Bounds on the charge gap of a C₉H₉ radical with one octagon in the Pariser–Parr–Pople model

The molecule is C₉H₉, with the SMILES [CH2]C1=CC=CC=CC=C1. Its nine carbons, numbered in that order, have one π orbital each, and the nine bonds are 1–2–…–9 and 2–9. The Hamiltonian is H = −t Σ hᵢⱼ + U Σ nᵢ↑nᵢ↓ + Σ Vᵢⱼ(nᵢ − 1)(nⱼ − 1), where hᵢⱼ = Σσ (c†ᵢσ cⱼσ + h.c.) hops along a bond. Here t = 2.4 eV and U = 11.26 eV. The geometry is idealized as flat, with bonds of 1.4 Å, regular rings and radial bonds from the rings. The last sum has each pair of atoms once. At r Å apart, Vᵢⱼ is Ohno's form U/√(1 + (Ur/14.4)²) rounded to 0.01 eV, which at the shortest distances gives 7.59 eV at 1.40 Å, 5.42 eV at 2.33 Å and 4.99 eV at 2.59 Å.

E(N) is the lowest energy of this finite lattice model with N π electrons and any spin. We bound Δ = E(10) + E(8) − 2E(9), the model's ionization energy less its electron affinity.

Bounds are rounded outwards (lower ones down, upper ones up). Differences and percentages come from the printed numbers.

The Hückel levels are ±5.002, ±3.772, ±3.394, ±1.036 and 0 eV, so nine free electrons leave an open shell, with one in the orbital at 0 eV. Atom by atom, the frontier orbital is (0, 0, 0.50, 0, −0.50, 0, 0.50, 0, −0.50) at 0 eV. The interaction alone is least for occupations such as 111111110, 111111111 and 211111111, with 8, 9 and 10 electrons. The graph is bipartite, so particle–hole symmetry gives E(10) = E(8) + 11.26 eV.

energy | N = 8 | N = 9 | N = 10 | second difference
free electrons | −26.408 | −26.408 | −26.408 | 0.000
least interaction energy | 0 | 0 | 11.26 | 11.26
best determinant found (upper bounds) | −19.706 | −17.566 | −8.446 | 6.980
Lanczos vector (upper bounds) | −21.050 | −18.697 | −9.790 | 6.554

The Lanczos vectors have spins 0, 1/2 and 0. To prove Δ > 0, lower bounds on E(8) and E(10) must add up to more than 2×(−18.697) = −37.394 eV. For each N we minimize ⟨H⟩ over moments for which ⟨A†B⟩ is a positive semidefinite matrix and ⟨A†(Σnᵢ − N)⟩ = 0, averaging over the symmetry (3↔9, 4↔8, 5↔7), and verify the dual solution in interval arithmetic. For N = 9 every multiplet has a member with total Sᶻ = ½, so that is fixed too. Rung 0 draws A and B from 1, cᵢσ, nᵢ, nᵢ↑nᵢ↓, cᵢ↑cᵢ↓ and the spins Sᵢ, and each later rung adds a family, all together with adjoints, spin-rotated images and i ↔ j.

rung | added | most moments | seconds | E(8) ≥ | E(9) ≥ | E(10) ≥ | Δ ≥ | Δ ≤
0 | – | 177 | 0.3 | −27.924 | −26.409 | −16.664 | −7.194 | 21.978
1 | nᵢ↓cᵢ↑ on the 9 atoms | 237 | 0.4 | −25.247 | −22.474 | −13.987 | −1.840 | 14.108
2 | c†c and cc on all 36 pairs (the D, Q and G conditions) | 1473 | 17 | −21.515 | −18.997 | −10.255 | 5.624 | 7.154
3 | Sᶻᵢcⱼ↑ + S⁻ᵢcⱼ↓ on the 9 bonds | 1607 | 17 | −21.510 | −18.991 | −10.250 | 5.634 | 7.142
4 | nᵢcⱼ↑ on the 9 bonds | 1855 | 24 | −21.480 | −18.970 | −10.220 | 5.694 | 7.100
5 | c†ⱼ↓cᵢ↑cᵢ↓ on the 9 bonds | 2207 | 28 | −21.441 | −18.960 | −10.181 | 5.772 | 7.080

Rung 2 is the first to prove Δ > 0. By the last, nine electrons are favoured over both 8 and 10 for every chemical potential between −18.697 + 21.441 = 2.744 and −10.181 + 18.697 = 8.516 eV. The last brackets on the three energies are 0.391, 0.263 and 0.391 eV wide, which makes that on Δ 1.308 eV wide, or 20% of the trial states' |Δ|.

Rung 5 gives these bounds when it is told less about the sector.

rung 5 with | E(8) ≥ | E(9) ≥ | E(10) ≥ | Δ ≥ | Δ ≤
no condition on Sᶻ | −21.441 | −19.056 | −10.181 | 5.772 | 7.272
only ⟨Σnᵢ⟩ = N | −21.444 | −19.057 | −10.184 | 5.766 | 7.274

These are some of the last rung's uncertified moments, with the symmetry-averaged trial states' in brackets.

moment | N = 8 | N = 9 | N = 10
⟨n₁⟩ | 0.829 (0.841) | 1.000 (1.000) | 1.171 (1.159)
⟨n₂⟩ | 1.054 (1.096) | 1.000 (1.000) | 0.946 (0.904)
⟨n₃⟩ | 0.802 (0.765) | 1.000 (1.000) | 1.198 (1.235)
⟨n₄⟩ | 0.989 (1.032) | 1.000 (1.000) | 1.011 (0.968)
⟨n₅⟩ | 0.775 (0.718) | 1.000 (1.000) | 1.225 (1.282)
⟨n₆⟩ | 0.985 (1.033) | 1.000 (1.000) | 1.015 (0.967)
Σ⟨nᵢ↑nᵢ↓⟩ | 1.199 (1.375) | 1.483 (1.558) | 2.199 (2.374)

For the plain Hubbard model on the same graph, in units of t, rung 5 gives:

model | E(8) | E(9) | E(10) | Δ ≥ | trial Δ | Δ ≤
Hubbard, U = 1t | [−9.377, −9.359] | [−9.007, −8.990] | [−8.377, −8.359] | 0.226 | 0.262 | 0.296
Hubbard, U = 2t | [−8.128, −8.036] | [−7.415, −7.338] | [−6.128, −6.036] | 0.420 | 0.604 | 0.758
Hubbard, U = 4t | [−6.566, −6.199] | [−5.233, −5.057] | [−2.566, −2.199] | 0.982 | 1.716 | 2.068